Diamagnetism and the Landau bound combined

(a) A particle in the plane has H = Π² + V, where Π = p − A and ħ = 2m = 1. The field curl A is B = 6r + 4, and V = r²/2. Enclose its lowest energy E₀ over all angular momenta.
(b) As in (a), with V = 2r².

Bounds are rounded outwards (lower ones down, upper ones up). Gaps and percentages come from the rounded numbers as printed.

(a) As [Π₁, Π₂] = iB, Π² − B is a square. By the diamagnetic inequality also Π² ≥ div W − W² for any radial field W, with div W = W′ + W/r. Mixing them in shares θ and 1 − θ gives H ≥ U = V + θB + (1 − θ)(div W − W²).

θ = 1 has U = r²/2 + 6r + 4, and so E₀ ≥ 4.

θ = 0 with W = r/2 has
  U = r²/2 + (1 − r²/4) = r²/4 + 1
  U − 1 = r²/4 ≥ 0
so E₀ ≥ 1.

θ = 9/10 with W = 2r + 2 has
  U = r²/2 + (9/10)(6r + 4) + (1/10)(−4r² − 8r + 2/r) = r²/10 + 23r/5 + 18/5 + 1/(5r)
  r(U − 11/2) = r³/10 + 23r²/5 − 19r/10 + 1/5 = (361/80)(r − 4/19)² + r³/10 + 7r²/80 ≥ 0
so E₀ ≥ 11/2 = 5.5.

Upper bound. Take A azimuthal, of size 2r² + 2r. Radial states see the potential 4r⁴ + 8r³ + 9r²/2. The state ψ = e^(−a²r²/2) has ⟨rⁿ⁺²⟩/⟨rⁿ⟩ = (n + 2)/(2a²) and ⟨r⟩ = √π/(2a), and kinetic energy a². So ⟨H⟩ = a² + 8/a⁴ + 6√π/a³ + 9/(2a²), which has a minimum near a = 2.01, and a = 2 gives E₀ ≤ 4 + 1/2 + 3√π/4 + 9/8 = 45/8 + 3√π/4 < 6.955.

So 5.500 ≤ E₀ ≤ 6.955, a gap of 21% of ⟨Π²⟩ (6.80). Numerically (uncertified) E₀ ≈ 6.9286. On the same scale the lower bounds 4.000, 1.000 and 5.500 miss it by 43%, 87% and 21%, and the upper by 0.39%.

(b) θ = 1 has U = 2r² + 6r + 4, and so E₀ ≥ 4.

θ = 0 with W = 4r/3 has
  U = 2r² + (8/3 − 16r²/9) = 2r²/9 + 8/3
  U − 8/3 = 2r²/9 ≥ 0
so E₀ ≥ 8/3 > 2.66.

θ = 3/4 with W = 5r/2 + 1 has
  U = 2r² + (3/4)(6r + 4) + (1/4)(−25r²/4 − 5r + 4 + 1/r) = 7r²/16 + 13r/4 + 4 + 1/(4r)
  r(U − 29/5) = 7r³/16 + 13r²/4 − 9r/5 + 1/4 = (81/25)(r − 5/18)² + 7r³/16 + r²/100 ≥ 0
so E₀ ≥ 29/5 = 5.8.

Upper bound. Take A azimuthal, of size 2r² + 2r. Radial states see the potential 4r⁴ + 8r³ + 6r². The state ψ = e^(−a²r²/2) has ⟨rⁿ⁺²⟩/⟨rⁿ⟩ = (n + 2)/(2a²) and ⟨r⟩ = √π/(2a), and kinetic energy a². So ⟨H⟩ = a² + 8/a⁴ + 6√π/a³ + 6/a², which has a minimum near a = 2.05, and a = 2 gives E₀ ≤ 4 + 1/2 + 3√π/4 + 3/2 = 6 + 3√π/4 < 7.33.

So 5.80 ≤ E₀ ≤ 7.33, a gap of 22% of ⟨Π²⟩ (6.82). Numerically (uncertified) E₀ ≈ 7.296. On the same scale the lower bounds 4.00, 2.66 and 5.80 miss it by 48%, 68% and 22%, and the upper by 0.50%.